Uncertainty principles compared for a quartic-plus-sextic potential in three dimensions

(a) A particle in three dimensions has H = −∇² + V with V = r⁶/2 + 2r⁴ (ħ²/2m = 1). E₀ is its lowest energy with angular momentum ℓ = 3. Find which inequalities for the kinetic energy T bound E₀, and how well.
(b) As in (a), with V = r⁶ + 2r⁴.

Bounds are rounded outwards (lower ones down, upper ones up). Gaps and percentages come from the rounded numbers as printed.

(a) Writing ψ = r³Yf(r), with Y a spherical harmonic, makes f a radial function in 9 dimensions, with ∇²f = f″ + 8f′/r and weight r⁸.

The radial field r^q has divergence (q + 8)r^(q − 1), so Cauchy–Schwarz gives 4T⟨r^(2q)⟩ ≥ (q + 8)²⟨r^(q − 1)⟩². The power means ⟨r^k⟩^(1/k) grow with k.

Hardy, q = −1. T ≥ (49/4)⟨1/r²⟩, so H ≥ U = r⁶/2 + 2r⁴ + 49/(4r²), and
  r²(U − 111/8) = r⁸/2 + 2r⁶ − 111r²/8 + 49/4 = (r² − 5/4)²(r⁴/2 + 13r²/4 + 2551/544) + (361/136)(r² − 207/152)² ≥ 0
gives E₀ ≥ 111/8 = 13.875.

Coulomb, q = 0. With s = 1/⟨1/r⟩, T ≥ 16/s², while ⟨r⁶⟩ ≥ s⁶ and ⟨r⁴⟩ ≥ s⁴. So ⟨H⟩ ≥ F = s⁶/2 + 2s⁴ + 16/s², and
  s²(F − 50/3) = s⁸/2 + 2s⁶ − 50s²/3 + 16 = s²(s² − 4/3)²(s²/2 + 10/3) + 8(s² − 305/216)² + 287/5832 ≥ 0
gives E₀ ≥ 50/3 > 16.666.

Heisenberg, q = 1. With s = √⟨r²⟩, T ≥ 81/(4s²), while ⟨r⁶⟩ ≥ s⁶ and ⟨r⁴⟩ ≥ s⁴. So ⟨H⟩ ≥ F = s⁶/2 + 2s⁴ + 81/(4s²), and
  s²(F − 157/8) = s⁸/2 + 2s⁶ − 157s²/8 + 81/4 = (s² − 3/2)²(s⁴/2 + 7s²/2 + 25/3) + (25/24)(s² − 6/5)² ≥ 0
gives E₀ ≥ 157/8 = 19.625.

Upper bound. The mean energy of any trial state is at least E₀. The state f = e^(−ar²/2) has ⟨rⁿ⁺²⟩/⟨rⁿ⟩ = (n + 9)/(2a), and kinetic energy 9a/2. So ⟨H⟩ = 9a/2 + 1287/(16a³) + 99/(2a²), which has a minimum near a = 3.36, and a = 7/2 gives E₀ ≤ 63/4 + 1287/686 + 198/49 = 29727/1372 < 21.667.

A more flexible state does better. Take f = (1 + 3r²)φ with φ = e^(−9r²/4), so that f′/φ = 3r/2 − 27r³/2. Averaging over the normalized φ², ⟨rⁿ⁺²⟩/⟨rⁿ⟩ = (n + 9)/9, so ⟨r²⟩ = 1, ⟨r⁴⟩ = 11/9, ⟨r⁶⟩ = 143/81, ⟨r⁸⟩ = 715/243 and ⟨r¹⁰⟩ = 12155/2187. Then
  norm = ⟨9r⁴ + 6r² + 1⟩ = 11 + 6 + 1 = 18
  kinetic = ⟨729r⁶/4 − 81r⁴/2 + 9r²/4⟩ = 1287/4 − 99/2 + 9/4 = 549/2
  potential = ⟨9r¹⁰/2 + 21r⁸ + 25r⁶/2 + 2r⁴⟩ = 12155/486 + 5005/81 + 3575/162 + 22/9 = 27049/243
and E₀ ≤ (549/2 + 27049/243)/18 = 187505/8748 < 21.435.

So 19.625 ≤ E₀ ≤ 21.435, a gap of 8.5% of the height above the bottom of the well. Numerically (uncertified) E₀ ≈ 21.3857. On the same scale the lower bounds 13.875, 16.666 and 19.625 miss it by 35%, 22% and 8.2%, and the upper bounds 21.667 and 21.435 by 1.3% and 0.23%.

(b) Hardy, q = −1. T ≥ (49/4)⟨1/r²⟩, so H ≥ U = r⁶ + 2r⁴ + 49/(4r²), and
  r²(U − 29/2) = r⁸ + 2r⁶ − 29r²/2 + 49/4 = r²(r² − 1)²(r² + 4) + 7(r² − 37/28)² + 3/112 ≥ 0
gives E₀ ≥ 29/2 = 14.5.

Coulomb, q = 0. With s = 1/⟨1/r⟩, T ≥ 16/s², while ⟨r⁶⟩ ≥ s⁶ and ⟨r⁴⟩ ≥ s⁴. So ⟨H⟩ ≥ F = s⁶ + 2s⁴ + 16/s², and
  s²(F − 107/6) = s⁸ + 2s⁶ − 107s²/6 + 16 = (s⁴ + s² − 17/6)² + (14/3)(s² − 73/56)² + 85/2016 ≥ 0
gives E₀ ≥ 107/6 > 17.83.

Heisenberg, q = 1. With s = √⟨r²⟩, T ≥ 81/(4s²), while ⟨r⁶⟩ ≥ s⁶ and ⟨r⁴⟩ ≥ s⁴. So ⟨H⟩ ≥ F = s⁶ + 2s⁴ + 81/(4s²), and
  s²(F − 211/10) = s⁸ + 2s⁶ − 211s²/10 + 81/4 = (s⁴ + s² − 16/5)² + (27/5)(s² − 49/36)² + 7/1200 ≥ 0
gives E₀ ≥ 211/10 = 21.1.

Upper bound. The state f = e^(−ar²/2) has ⟨rⁿ⁺²⟩/⟨rⁿ⟩ = (n + 9)/(2a), and kinetic energy 9a/2. So ⟨H⟩ = 9a/2 + 1287/(8a³) + 99/(2a²), which has a minimum near a = 3.71, and a = 7/2 gives E₀ ≤ 63/4 + 1287/343 + 198/49 = 32301/1372 < 23.55.

A more flexible state does better. Take f = (1 + 4r²)φ with φ = e^(−5r²/2), so that f′/φ = 3r − 20r³. Averaging over the normalized φ², ⟨rⁿ⁺²⟩/⟨rⁿ⟩ = (n + 9)/10, so ⟨r²⟩ = 9/10, ⟨r⁴⟩ = 99/100, ⟨r⁶⟩ = 1287/1000, ⟨r⁸⟩ = 3861/2000 and ⟨r¹⁰⟩ = 65637/20000. Then
  norm = ⟨16r⁴ + 8r² + 1⟩ = 396/25 + 36/5 + 1 = 601/25
  kinetic = ⟨400r⁶ − 120r⁴ + 9r²⟩ = 2574/5 − 594/5 + 81/10 = 4041/10
  potential = ⟨16r¹⁰ + 40r⁸ + 17r⁶ + 2r⁴⟩ = 65637/1250 + 3861/50 + 21879/1000 + 99/50 = 767943/5000
and E₀ ≤ (4041/10 + 767943/5000)/(601/25) < 23.20.

So 21.10 ≤ E₀ ≤ 23.20, a gap of 9.1% of the height above the bottom of the well. Numerically (uncertified) E₀ ≈ 23.130. On the same scale the lower bounds 14.50, 17.83 and 21.10 miss it by 37%, 23% and 8.8%, and the upper bounds 23.55 and 23.20 by 1.8% and 0.30%.